A sum of squares for the Hubbard model on a square with a triangular roof

The operator cᵢσ removes an electron of spin σ, with nᵢσ = c†ᵢσcᵢσ and nᵢ = nᵢ↑ + nᵢ↓. Summing over both spins, over all sites and over the bonds 1–2, 1–4, 1–5, 2–3, 2–5, 3–4, H = −Σ t(c†ᵢσcⱼσ + h.c.) + Σ U nᵢ↑nᵢ↓. There are N particles. Enclose the lowest eigenvalue E₀ for
  (a) t = −2; U = 1; N = 6
  (b) t = −1 on 1–5, 2–5 and 3 elsewhere; U = 2; N = 6

Bounds are rounded outwards (lower ones down, upper ones up). Unless stated otherwise, percentages come from the rounded numbers as printed.

(a) The aim is to write the energy as a constant plus squares A†A, whose means cannot be negative. H is unchanged by complex conjugation, ↑ ↔ ↓ and the site permutation (1 2)(3 4). Average the ground state over the group that these generate, and write ≃ between operators that then have equal means. Then H ≃ 8c†₁↑c₂↑ + 16c†₁↑c₄↑ + 16c†₁↑c₅↑ + 8c†₃↑c₄↑ + 2n₁↑n₁↓ + 2n₃↑n₃↓ + n₅↑n₅↓. Take
  A₁ = 8c₁↑ + 8c₂↑ + 5c₃↑ + 4c₄↑ + 6c₅↑
    A₁†A₁ = 64n₁↑ + 64n₂↑ + 25n₃↑ + 16n₄↑ + 36n₅↑ + (64c†₁↑c₂↑ + 40c†₁↑c₃↑ + 32c†₁↑c₄↑ + 48c†₁↑c₅↑ + 40c†₂↑c₃↑ + 32c†₂↑c₄↑ + 48c†₂↑c₅↑ + 20c†₃↑c₄↑ + 30c†₃↑c₅↑ + 24c†₄↑c₅↑ + h.c.) ≃ 128n₁↑ + 41n₃↑ + 36n₅↑ + 128c†₁↑c₂↑ + 144c†₁↑c₃↑ + 144c†₁↑c₄↑ + 192c†₁↑c₅↑ + 40c†₃↑c₄↑ + 108c†₃↑c₅↑
  A₂ = c†₂↑ − n₂↓c†₂↑
    A₂†A₂ = 1 − n₂↑ − n₂↓ + n₂↑n₂↓ ≃ 1 − 2n₁↑ + n₁↑n₁↓
  A₃ = 2c†₁↑ − c†₄↑ − 2c†₅↑
    A₃†A₃ = 9 − 4n₁↑ − n₄↑ − 4n₅↑ + (2c†₁↑c₄↑ + 4c†₁↑c₅↑ − 2c†₄↑c₅↑ + h.c.) ≃ 9 − 4n₁↑ − n₃↑ − 4n₅↑ + 4c†₁↑c₄↑ + 8c†₁↑c₅↑ − 4c†₃↑c₅↑
  A₄ = 3c†₁↑ − 3c†₂↑ + 4c†₃↑ − 4c†₄↑
    A₄†A₄ = 50 − 9n₁↑ − 9n₂↑ − 16n₃↑ − 16n₄↑ + (9c†₁↑c₂↑ − 12c†₁↑c₃↑ + 12c†₁↑c₄↑ + 12c†₂↑c₃↑ − 12c†₂↑c₄↑ + 16c†₃↑c₄↑ + h.c.) ≃ 50 − 18n₁↑ − 32n₃↑ + 18c†₁↑c₂↑ − 48c†₁↑c₃↑ + 48c†₁↑c₄↑ + 32c†₃↑c₄↑
  A₅ = 6 − 2n₃↑ − 5n₃↓ + 4c†₄↓c₃↓ + 2n₄↑n₄↓
    A₅†A₅ = 36 − 20n₃↑ − 19n₃↓ + 20n₃↑n₃↓ − 16n₃↓n₄↓ + 28n₄↑n₄↓ − 8n₃↑n₄↑n₄↓ − 20n₃↓n₄↑n₄↓ + (24c†₃↓c₄↓ − 8n₃↑c†₃↓c₄↓ + 8n₄↑c†₃↓c₄↓ + h.c.) ≃ 36 − 39n₃↑ + 48c†₃↑c₄↑ + 48n₃↑n₃↓ − 16n₃↑n₄↑ − 28n₃↑n₃↓n₄↑
  (Σn − 6) ≃ −6 + 4n₁↑ + 4n₃↑ + 2n₅↑, whose mean is 0
Let W = 2A₁†A₁ + 96A₂†A₂ + 48A₃†A₃ + 6A₄†A₄ + 2A₅†A₅ + 59(Σn − 6), and compare it with the energy term by term:
operator | coefficient in W | in 48H
c†₁↑c₂↑ | 2·128 + 6·18 = 364 | 384
c†₁↑c₄↑ | 2·144 + 48·4 + 6·48 = 768 | 768
c†₁↑c₅↑ | 2·192 + 48·8 = 768 | 768
c†₃↑c₄↑ | 2·40 + 6·32 + 2·48 = 368 | 384
n₁↑n₁↓ | 96 | 96
n₃↑n₃↓ | 2·48 = 96 | 96
n₅↑n₅↓ | 0 | 48
n₁↑ | 2·128 + 96·(−2) + 48·(−4) + 6·(−18) + 59·4 = 0 | 0
c†₁↑c₃↑ | 2·144 + 6·(−48) = 0 | 0
n₃↑ | 2·41 + 48·(−1) + 6·(−32) + 2·(−39) + 59·4 = 0 | 0
c†₃↑c₅↑ | 2·108 + 48·(−4) = 24 | 0
n₅↑ | 2·36 + 48·(−4) + 59·2 = −2 | 0
n₃↑n₃↓n₄↑ | 2·(−28) = −56 | 0
n₃↑n₄↑ | 2·(−16) = −32 | 0
1 | 96 + 48·9 + 6·50 + 2·36 + 59·(−6) = 546 | 0
So 48H ≃ W − 546 + 2n₅↑ + 20c†₁↑c₂↑ + 16c†₃↑c₄↑ − 24c†₃↑c₅↑ + 32n₃↑n₄↑ + 48n₅↑n₅↓ + 56n₃↑n₃↓n₄↑. As ⟨W⟩ ≥ 0 and products of n's have means in [0, 1] and the other terms in [−½, ½], E₀ ≥ (−546 − 10 − 8 − 12)/48 = −12.

For an upper bound, fill the orthogonal orbitals (0, 2, −2, 1, −2), (3, −3, −2, 2, 0) and (−2, 0, −1, 2, 2) with both spins. Then γᵢⱼ = ⟨c†ᵢcⱼ⟩ for one spin is the sum of vᵢvⱼ/|v|² over the orbitals v, so γ₁₁ = γ₂₂ = 17/26, γ₃₃ = γ₄₄ = 7/13, γ₅₅ = 8/13, γ₁₂ = −9/26, γ₁₄ = γ₂₃ = −1/13, γ₁₅ = γ₂₅ = −4/13, γ₃₄ = −6/13. By Wick's theorem, ⟨nᵢnⱼ⟩ = γᵢᵢγⱼⱼ − γᵢⱼ², without the last term for opposite spins, so ⟨n₁↑n₁↓⟩ = ⟨n₂↑n₂↓⟩ = 289/676, ⟨n₃↑n₃↓⟩ = ⟨n₄↑n₄↓⟩ = 49/169, ⟨n₅↑n₅↓⟩ = 64/169. This gives 8·(−9/26) + 16·(−1/13) + 16·(−4/13) + 8·(−6/13) = −164/13 from the hopping and 2·(289/676) + 2·(49/169) + 64/169 = 613/338 from the interaction. So ⟨H⟩ = −3651/338 ≤ −10.8017.

Hence −12 ≤ E₀ ≤ −10.8017, a gap of 9.5% of the energy that the trial state gains by hopping (12.615). Numerically (uncertified) E₀ ≈ −10.9064, so the lower bound has 91% of the slack. Of the unrounded lower bound's slack in the ground state, in shares rounded to add up, the squares in turn hold 4%, 17%, 3%, 1%, 12%, and the leftover terms 63%.

(b) Average as before. Then H ≃ −12c†₁↑c₂↑ − 24c†₁↑c₄↑ + 8c†₁↑c₅↑ − 12c†₃↑c₄↑ + 4n₁↑n₁↓ + 4n₃↑n₃↓ + 2n₅↑n₅↓. Take
  A₁ = 8c₁↑ − 7c₂↑ + 6c₃↑ − 6c₄↑
    A₁†A₁ = 64n₁↑ + 49n₂↑ + 36n₃↑ + 36n₄↑ − (56c†₁↑c₂↑ − 48c†₁↑c₃↑ + 48c†₁↑c₄↑ + 42c†₂↑c₃↑ − 42c†₂↑c₄↑ + 36c†₃↑c₄↑ + h.c.) ≃ 113n₁↑ + 72n₃↑ − 112c†₁↑c₂↑ + 180c†₁↑c₃↑ − 180c†₁↑c₄↑ − 72c†₃↑c₄↑
  A₂ = 3c†₁↑ + 9c†₂↑ + 12c†₃↑ + 6c†₄↑ − 2n₃↓c†₃↑ + n₄↓c†₄↑
    A₂†A₂ = 270 − 9n₁↑ − 81n₂↑ − 144n₃↑ − 44n₃↓ − 36n₄↑ + 13n₄↓ + 44n₃↑n₃↓ − 13n₄↑n₄↓ − (27c†₁↑c₂↑ + 36c†₁↑c₃↑ + 18c†₁↑c₄↑ + 108c†₂↑c₃↑ + 54c†₂↑c₄↑ + 72c†₃↑c₄↑ − 6n₃↓c†₁↑c₃↑ − 18n₃↓c†₂↑c₃↑ − 12n₃↓c†₃↑c₄↑ + 3n₄↓c†₁↑c₄↑ + 9n₄↓c†₂↑c₄↑ + 12n₄↓c†₃↑c₄↑ − 2n₃↓n₄↓c†₃↑c₄↑ + h.c.) ≃ 270 − 90n₁↑ − 211n₃↑ − 54c†₁↑c₂↑ − 180c†₁↑c₃↑ − 252c†₁↑c₄↑ − 144c†₃↑c₄↑ + 31n₃↑n₃↓ − 6n₃↑c†₁↓c₃↓ + 30n₄↑c†₁↓c₄↓ + 4n₃↑n₄↑c†₃↓c₄↓
  A₃ = 4c†₁↑ + 4c†₂↑ − 6c†₅↑ + n₅↓c†₅↑
    A₃†A₃ = 68 − 16n₁↑ − 16n₂↑ − 36n₅↑ − 11n₅↓ + 11n₅↑n₅↓ − (16c†₁↑c₂↑ − 24c†₁↑c₅↑ − 24c†₂↑c₅↑ + 4n₅↓c†₁↑c₅↑ + 4n₅↓c†₂↑c₅↑ + h.c.) ≃ 68 − 32n₁↑ − 47n₅↑ − 32c†₁↑c₂↑ + 96c†₁↑c₅↑ + 11n₅↑n₅↓ − 16n₅↑c†₁↓c₅↓
  A₄ = c†₂↑ − n₂↓c†₂↑
    A₄†A₄ = 1 − n₂↑ − n₂↓ + n₂↑n₂↓ ≃ 1 − 2n₁↑ + n₁↑n₁↓
  A₅ = 2c†₃↓c₂↓ − 5n₃↑n₃↓
    A₅†A₅ = 4n₂↓ − 4n₂↓n₃↓ + 25n₃↑n₃↓ − (10n₃↑c†₂↓c₃↓ + h.c.) ≃ 4n₁↑ − 4n₁↑n₄↑ + 25n₃↑n₃↓ − 20n₄↑c†₁↓c₄↓
  A₆ = 2c†₅↑c₁↑ + 3n₅↑n₅↓
    A₆†A₆ = 4n₁↑ − 4n₁↑n₅↑ + 9n₅↑n₅↓ + (6n₅↓c†₁↑c₅↑ + h.c.) ≃ 4n₁↑ − 4n₁↑n₅↑ + 9n₅↑n₅↓ + 12n₅↑c†₁↓c₅↓
  (Σn − 6) ≃ −6 + 4n₁↑ + 4n₃↑ + 2n₅↑, whose mean is 0
Let W = 2A₁†A₁ + 2A₂†A₂ + 3A₃†A₃ + 129A₄†A₄ + 3A₅†A₅ + 4A₆†A₆ + 70(Σn − 6):
operator | in W | in 36H
c†₁↑c₂↑ | 2·(−112) + 2·(−54) + 3·(−32) = −428 | −432
c†₁↑c₄↑ | 2·(−180) + 2·(−252) = −864 | −864
c†₁↑c₅↑ | 3·96 = 288 | 288
c†₃↑c₄↑ | 2·(−72) + 2·(−144) = −432 | −432
n₁↑n₁↓ | 129 | 144
n₃↑n₃↓ | 2·31 + 3·25 = 137 | 144
n₅↑n₅↓ | 3·11 + 4·9 = 69 | 72
n₁↑ | 2·113 + 2·(−90) + 3·(−32) + 129·(−2) + 3·4 + 4·4 + 70·4 = 0 | 0
c†₁↑c₃↑ | 2·180 + 2·(−180) = 0 | 0
n₃↑ | 2·72 + 2·(−211) + 70·4 = 2 | 0
n₃↑c†₁↓c₃↓ | 2·(−6) = −12 | 0
n₄↑c†₁↓c₄↓ | 2·30 + 3·(−20) = 0 | 0
n₃↑n₄↑c†₃↓c₄↓ | 2·4 = 8 | 0
n₅↑c†₁↓c₅↓ | 3·(−16) + 4·12 = 0 | 0
n₅↑ | 3·(−47) + 70·2 = −1 | 0
n₁↑n₄↑ | 3·(−4) = −12 | 0
n₁↑n₅↑ | 4·(−4) = −16 | 0
1 | 2·270 + 3·68 + 129 + 70·(−6) = 453 | 0
So 36H ≃ W − 453 − 2n₃↑ + n₅↑ − 4c†₁↑c₂↑ + 15n₁↑n₁↓ + 12n₁↑n₄↑ + 16n₁↑n₅↑ + 7n₃↑n₃↓ + 3n₅↑n₅↓ + 12n₃↑c†₁↓c₃↓ − 8n₃↑n₄↑c†₃↓c₄↓. Thus E₀ ≥ (−453 − 2 − 2 − 6 − 4)/36 = −467/36 ≥ −12.9723.

For an upper bound, fill the orthogonal orbitals (−1, −1, 1, 1, 2), (1, −1, −1, 1, 0) and (1, 1, 1, 1, 0) with both spins. Then γ₁₁ = γ₂₂ = γ₃₃ = γ₄₄ = 5/8, γ₅₅ = 1/2, γ₁₂ = γ₃₄ = 1/8, γ₁₄ = γ₂₃ = 3/8, γ₁₅ = γ₂₅ = −1/4. By Wick's theorem, ⟨n₁↑n₁↓⟩ = ⟨n₂↑n₂↓⟩ = ⟨n₃↑n₃↓⟩ = ⟨n₄↑n₄↓⟩ = 25/64, ⟨n₅↑n₅↓⟩ = 1/4. This gives −24·(1/8) − 24·(3/8) + 8·(−1/4) = −14 from the hopping and 8·(25/64) + 2·(1/4) = 29/8 from the interaction. So ⟨H⟩ = −83/8 = −10.375.

Hence −12.9723 ≤ E₀ ≤ −10.375, a gap of 19% of the energy that the trial state gains by hopping (14). Numerically E₀ ≈ −10.6981, so the lower bound has 88% of the slack. The squares hold 9%, 4%, 2%, 22%, 23%, 8%, and the leftover terms 32%.